Quantum Max Cut on an elongated hexagonal bipyramid, with weights

On 14 qubits, hᵢⱼ = (1 − SWAPᵢⱼ)/2 projects on a singlet. Bound the top eigenvalue λ of Σ w hᵢⱼ over the 30 edges:
w = 3 on 1–13, 2–13, 3–13, 4–13, 5–13, 6–13, 7–14, 8–14, 9–14, 10–14, 11–14, 12–14
w = 2 on 1–7, 2–8, 3–9, 4–10, 5–11, 6–12
w = 1 on 1–2, 1–6, 2–3, 3–4, 4–5, 5–6, 7–8, 7–12, 8–9, 9–10, 10–11, 11–12

Bounds are rounded outwards (lower ones down, upper ones up). Percentages come from the printed bounds, and the share of λ that the matching achieves is rounded down.

Any state's score bounds λ from below. A maximum cut, {1…6,14} | {7…13}, misses 1–2, 1–6, 2–3, 3–4, 4–5, 5–6, 7–8, 7–12, 8–9, 9–10, 10–11, 11–12, and scores 48/2 as a product state. Singlets on the matching 1–7, 2–8, 3–9, 4–10, 5–13, 6–12, 11–14 leave 1/4 on the other edges, and score 16 + 44/4 = 27.

From above, a star of d edges has Σh ≤ (d+1)/2, so the positive parts of 2⟨h⟩ − 1 form a fractional matching. Its dual, yᵢ + yⱼ ≥ w with y = 5/2 on {13}, 3/2 on {7…12,14} and 1/2 on {1…6}, gives λ ≤ (60 + 16)/2 = 38.

Squares of Hermitian operators are nonnegative, and expand by h² = h and {hᵢⱼ, hᵢₖ} = (hᵢⱼ + hᵢₖ − hⱼₖ)/2. Images are under the 24 symmetries generated by (2 6)(3 5)(8 12)(9 11), (1 2 3 4 5 6)(7 8 9 10 11 12) and (1 7)(2 8)(3 9)(4 10)(5 11)(6 12)(13 14).
  (6 − (h₁,₂ + h₁,₆) − 4h₁,₇ − 3h₁,₁₃)² = 36 − 7(h₁,₂ + h₁,₆) − 22h₁,₇ − 18h₁,₁₃ − 0.5h₂,₆ − 2(h₂,₇ + h₆,₇) − 1.5(h₂,₁₃ + h₆,₁₃) − 6h₇,₁₃, weight 1, 12 images
  (3 − (h₁,₁₃ + h₂,₁₃ + h₃,₁₃ + h₄,₁₃ + h₅,₁₃ + h₆,₁₃))² ≤ 9 − 2.5(h₁,₁₃ + h₂,₁₃ + h₃,₁₃ + h₄,₁₃ + h₅,₁₃ + h₆,₁₃) − 0.5(h₁,₂ + h₁,₆ + h₂,₃ + h₃,₄ + h₄,₅ + h₅,₆) (non-edges dropped), weight 18, 2 images
The weighted sum is ≥ 0, with constant 12×36 + 2×18×9 = 756. Dropping non-edges, each coefficient of −h should reach 22w:
  12 edges like 1–2: 2×7 + 18×0.5 = 23
  1–7, 2–8, 3–9, 4–10, 5–11, 6–12: 2×22 = 44
  12 edges like 1–13: 18 + 2×1.5 + 18×2.5 = 66
So λ ≤ 756/22 < 34.3637.

Diagonalization certifies 31.2394 ≤ λ ≤ 31.2395. Measured from the lower end, the stars are 22% off and these squares 10%. At level k of a hierarchy, a semidefinite program finds the best sum of squares of degree-k polynomials in Paulis or swaps:
  Pauli level 1 (10 moments): λ ≤ 43.1251, 38% off
  swap level 1 (180 moments, 0.1 s): λ ≤ 31.7473, 1.6% off
  Pauli level 2 (180 moments, 0.2 s): λ ≤ 31.5607, 1.0% off

Uncertified ⟨h⟩ at swap level 1 (in brackets, the top eigenstate), for one edge of each symmetry class: 0.27 (0.23) on 1–2, 0.86 (0.87) on 1–7, 0.50 (0.50) on 1–13.

Total spin 7 scores 0. For each lower total spin S, the top eigenvalue, and its bound from swap level 1 with ⟨hS²⟩ = S(S+1)⟨h⟩ imposed:
  S = 6, irrep [13,1], dimension 14 − 1 = 13: x/2 ≈ 10.839, where x² − 25x + 72 = 0; bound 10.842
  S = 5, irrep [12,2], dimension 91 − 14 = 77: 21.342; bound 21.423
  S = 4, irrep [11,3], dimension 364 − 91 = 273: 23.803; bound 24.635
  S = 3, irrep [10,4], dimension 1001 − 364 = 637: 25.935; bound 27.562
  S = 2, irrep [9,5], dimension 2002 − 1001 = 1001: 27.928; bound 29.813
  S = 1, irrep [8,6], dimension 3003 − 2002 = 1001: 29.884; bound 31.157
  S = 0, irrep [7,7], dimension 3432 − 3003 = 429: 31.239; bound 31.748
Only S = 0 has a bound reaching λ.

By the printed squares alone, the matching achieves 27/34.3637 ≥ 78.5% of λ.